A quantum dot of 21 unit cubes in four layers

Layer 1:
· · · · · ·
· · · · A ·
· · · · B ·
· C · · · ·

Layer 2:
· · D E · ·
· · F G H I
J K L M N ·
· O P Q · ·

Layer 3:
· · · · · ·
· · R · · ·
· S · · · ·
· · · · · ·

Layer 4:
· · · · · ·
· T U · · ·
· · · · · ·
· · · · · ·

Layers are stacked along z, with x to the right and y up the page. Bound the lowest eigenvalue λ of the continuum −∇² in the union of A to U, with ψ = 0 on its surface. Which shared faces matter most to the lower bound?

Bounds are rounded outwards (lower ones down, upper ones up). Gaps and losses come from the printed bounds.

Enlarging the dot lowers λ, so the enclosing 6×4×4 box gives λ ≥ π²(1/36 + 1/16 + 1/16) ≥ 1.507. The ball of the same volume 21, with a radius just under 1.7115, lies lower too (Faber–Krahn), so λ ≥ π²/1.7115² ≥ 3.369. Along a wall-to-wall chord of length ℓ, the kinetic energy is at least π²/ℓ² per unit probability. Summed over the axis-parallel chords through a point, 1/ℓ² is 1/16 + 1/16 + 1/9 = 17/72 in F; 1/25 + 1/4 + 1/4 = 27/50 in K and N; 1/16 + 1/4 + 1/4 = 9/16 in H; 1/9 + 1/4 + 1/4 = 11/18 in O; 1/25 + 1/16 + 1 = 441/400 in L and M; 1/16 + 1/16 + 1 = 9/8 in G; and no less in A, B, C, D, E, I, J, P, Q, R, S, T and U. So λ ≥ 17π²/72 ≥ 2.330.

A plane section, which costs at least its own lowest level (certified separately), can replace two of the chords. Each cube then pays for its section and for the chord normal to it.

normal | sections and their lower bounds | a cheapest cube | λ ≥
x | ABHN 4.93; DFLPRU 7.94; CKOS 8.58; EGMQ 10.48; I, J, T 19.73 | N: 4.93 + π²/25 | 5.32
y | AFGHIRTU 7.99; BJKLMNS 8.03; COPQ 9.35; DE 12.33 | F: 7.99 + π²/16 | 8.60
z | DEFGHIJKLMNOPQ 2.00; AB, TU 12.33; C, R, S 19.73 | F: 2.00 + π²/9 | 3.09

The inscribed 2×4×1 box DEFGLMPQ gives λ ≤ 21π²/16 ≤ 12.96. A better trial state mixes the normalized ground states of four boxes, each extended by zero: u₁ on DEFGLMPQ (2×4×1, level 12.96), u₂ on FGHLMN (3×2×1, level 13.44), u₃ on KLMOPQ (3×2×1, level 13.44) and u₄ on ABHN (1×2×2, level 14.81). Where they overlap, (∫uᵢuⱼ, ∫∇uᵢ·∇uⱼ) is (0.687, 7.97) for u₁u₂; (0.486, 5.64) for u₁u₃; (0.193, 1.46) for u₂u₃; (0.214, 1.30) for u₂u₄. These are rounded to the safe side, and ψ = 5u₁ + 10u₂ + 7u₃ + 5u₄ has ∫ψ² ≥ 350.14 and ∫|∇ψ|² ≤ 4223.01, so λ ≤ 12.07.

Hersch's method gives each shared face its own number p, and adds p∫ψ² over that face to the energy on one side and −p∫ψ² on the other, which changes nothing in total. Each cube then separates into intervals with these Robin coefficients at their ends (∞ at walls), and λ is at least the lowest cube's level. The table gives each interval's two coefficients and its ground state, with rounded constants and coordinates measured within the cube, and adds up the exact levels, each rounded down.

cube | x ends: ground state | y | z | level ≥
A | (∞, ∞): sin(πx) | (0.2, ∞): sin(1.69(1−y)) | (∞, −1.7): sinh(1.55z) | 9.86 + 2.85 − 2.42 = 10.29
B | (∞, ∞): sin(πx) | (∞, −0.2): sin(1.43y) | (∞, −1.5): sinh(1.29z) | 9.86 + 2.05 − 1.66 = 10.25
C | (∞, ∞): sin(πx) | (∞, ∞): sin(πy) | (∞, −3.1): sinh(3.09z) | 9.86 + 9.86 − 9.54 = 10.18
D | (∞, −0.4): sin(1.26x) | (−1.4, ∞): sinh(1.14(1−y)) | (∞, ∞): sin(πz) | 1.59 − 1.31 + 9.86 = 10.14
E | (0.4, ∞): sin(1.79(1−x)) | (−1.8, ∞): sinh(1.68(1−y)) | (∞, ∞): sin(πz) | 3.20 − 2.82 + 9.86 = 10.24
F | (∞, 0.2): sin(1.69x) | (0.2, 1.4): cos(1.09y − 0.18) | (∞, 3.1): sin(2.47z) | 2.85 + 1.18 + 6.09 = 10.12
G | (−0.2, −0.6): cosh(0.953x − 0.21) | (0.1, 1.8): sin(1.11(1−y) + 0.55) | (∞, ∞): sin(πz) | −0.91 + 1.22 + 9.86 = 10.17
H | (0.6, 3.1): sin(1.50(1−x) + 0.45) | (0.3, ∞): sin(1.74(1−y)) | (1.7, ∞): sin(2.22(1−z)) | 2.25 + 3.03 + 4.94 = 10.22
I | (−3.1, ∞): sinh(3.09(1−x)) | (∞, ∞): sin(πy) | (∞, ∞): sin(πz) | −9.54 + 9.86 + 9.86 = 10.18
J | (∞, −3.1): sinh(3.09x) | (∞, ∞): sin(πy) | (∞, ∞): sin(πz) | −9.54 + 9.86 + 9.86 = 10.18
K | (3.1, −0.6): sin(0.588x + 0.19) | (0.7, ∞): sin(1.92(1−y)) | (∞, 3.1): sin(2.47z) | 0.34 + 3.68 + 6.09 = 10.11
L | (0.6, −0.3): sin(0.330x + 0.50) | (0.6, −0.2): cos(0.497y − 0.88) | (∞, ∞): sin(πz) | 0.10 + 0.24 + 9.86 = 10.20
M | (0.3, −0.7): cosh(0.836x + 0.38) | (1.8, −0.1): sin(0.973y + 0.50) | (∞, ∞): sin(πz) | −0.70 + 0.94 + 9.86 = 10.10
N | (0.7, ∞): sin(1.92(1−x)) | (∞, −0.3): sin(1.35y) | (1.5, ∞): sin(2.17(1−z)) | 3.68 + 1.82 + 4.72 = 10.22
O | (∞, 0.4): sin(1.79x) | (∞, −0.7): sin(0.921y) | (3.1, ∞): sin(2.47(1−z)) | 3.20 + 0.84 + 6.09 = 10.13
P | (−0.4, −0.4): cosh(0.925x − 0.46) | (∞, −0.6): sin(1.05y) | (∞, ∞): sin(πz) | −0.86 + 1.10 + 9.86 = 10.10
Q | (0.4, ∞): sin(1.79(1−x)) | (∞, −1.8): sinh(1.68y) | (∞, ∞): sin(πz) | 3.20 − 2.82 + 9.86 = 10.24
R | (∞, ∞): sin(πx) | (∞, ∞): sin(πy) | (−3.1, 2.4): cosh(3.10(1−z) + 1.0) | 9.86 + 9.86 − 9.62 = 10.10
S | (∞, ∞): sin(πx) | (∞, ∞): sin(πy) | (−3.1, ∞): sinh(3.09(1−z)) | 9.86 + 9.86 − 9.54 = 10.18
T | (∞, −3.1): sinh(3.09x) | (∞, ∞): sin(πy) | (∞, ∞): sin(πz) | −9.54 + 9.86 + 9.86 = 10.18
U | (3.1, ∞): sin(2.47(1−x)) | (∞, ∞): sin(πy) | (−2.4, ∞): sinh(2.36(1−z)) | 6.09 + 9.86 − 5.56 = 10.39

Hence λ ≥ 10.10, set by M, P and R, which beats the planes' 8.60. Subdividing tightens this. Each row below uses the optimal p on its grid for the lower bound, and Rayleigh–Ritz with piecewise triquadratic functions for the upper one. Graded parts grow as 1:3:5 from both ends.

parts per side | numbers p | functions | lower | upper | gap/upper | time
1 | 26 | 53 | 10.20 | 11.31 | 9.8% | 10 ms
2 equal | 356 | 819 | 10.45 | 11.14 | 6.2% | 60 ms
4 equal | 3440 | 8519 | 10.73 | 11.05 | 2.9% | 0.5 s
4 graded | 3440 | 8519 | 10.81 | 11.03 | 2.0% | 0.7 s
6 graded | 12276 | 31163 | 10.90 | 11.01 | 1.0% | 6.8 s

The undivided cubes give 10.20 with optimal p. Here one face at a time is held at p = 0, a plain Neumann cut, and the others are re-optimized.

face | size of its best p | λ ≥ | loss
F–R | 3.09 | 9.46 | 0.74
A–H | 1.70 | 9.55 | 0.65
H–I | 3.10 | 9.69 | 0.51
K–S | 3.10 | 9.70 | 0.50
B–N | 1.54 | 9.79 | 0.41
E–G | 1.80 | 10.00 | 0.20
C–O | 3.10 | 10.01 | 0.19
M–N | 0.63 | 10.03 | 0.17
M–Q | 1.82 | 10.03 | 0.17
G–H | 0.58 | 10.06 | 0.14
D–F | 1.41 | 10.10 | 0.10
J–K | 3.10 | 10.14 | 0.06
H–N | 0.30 | 10.14 | 0.06
K–O | 0.69 | 10.17 | 0.03

No other face costs more than the last row.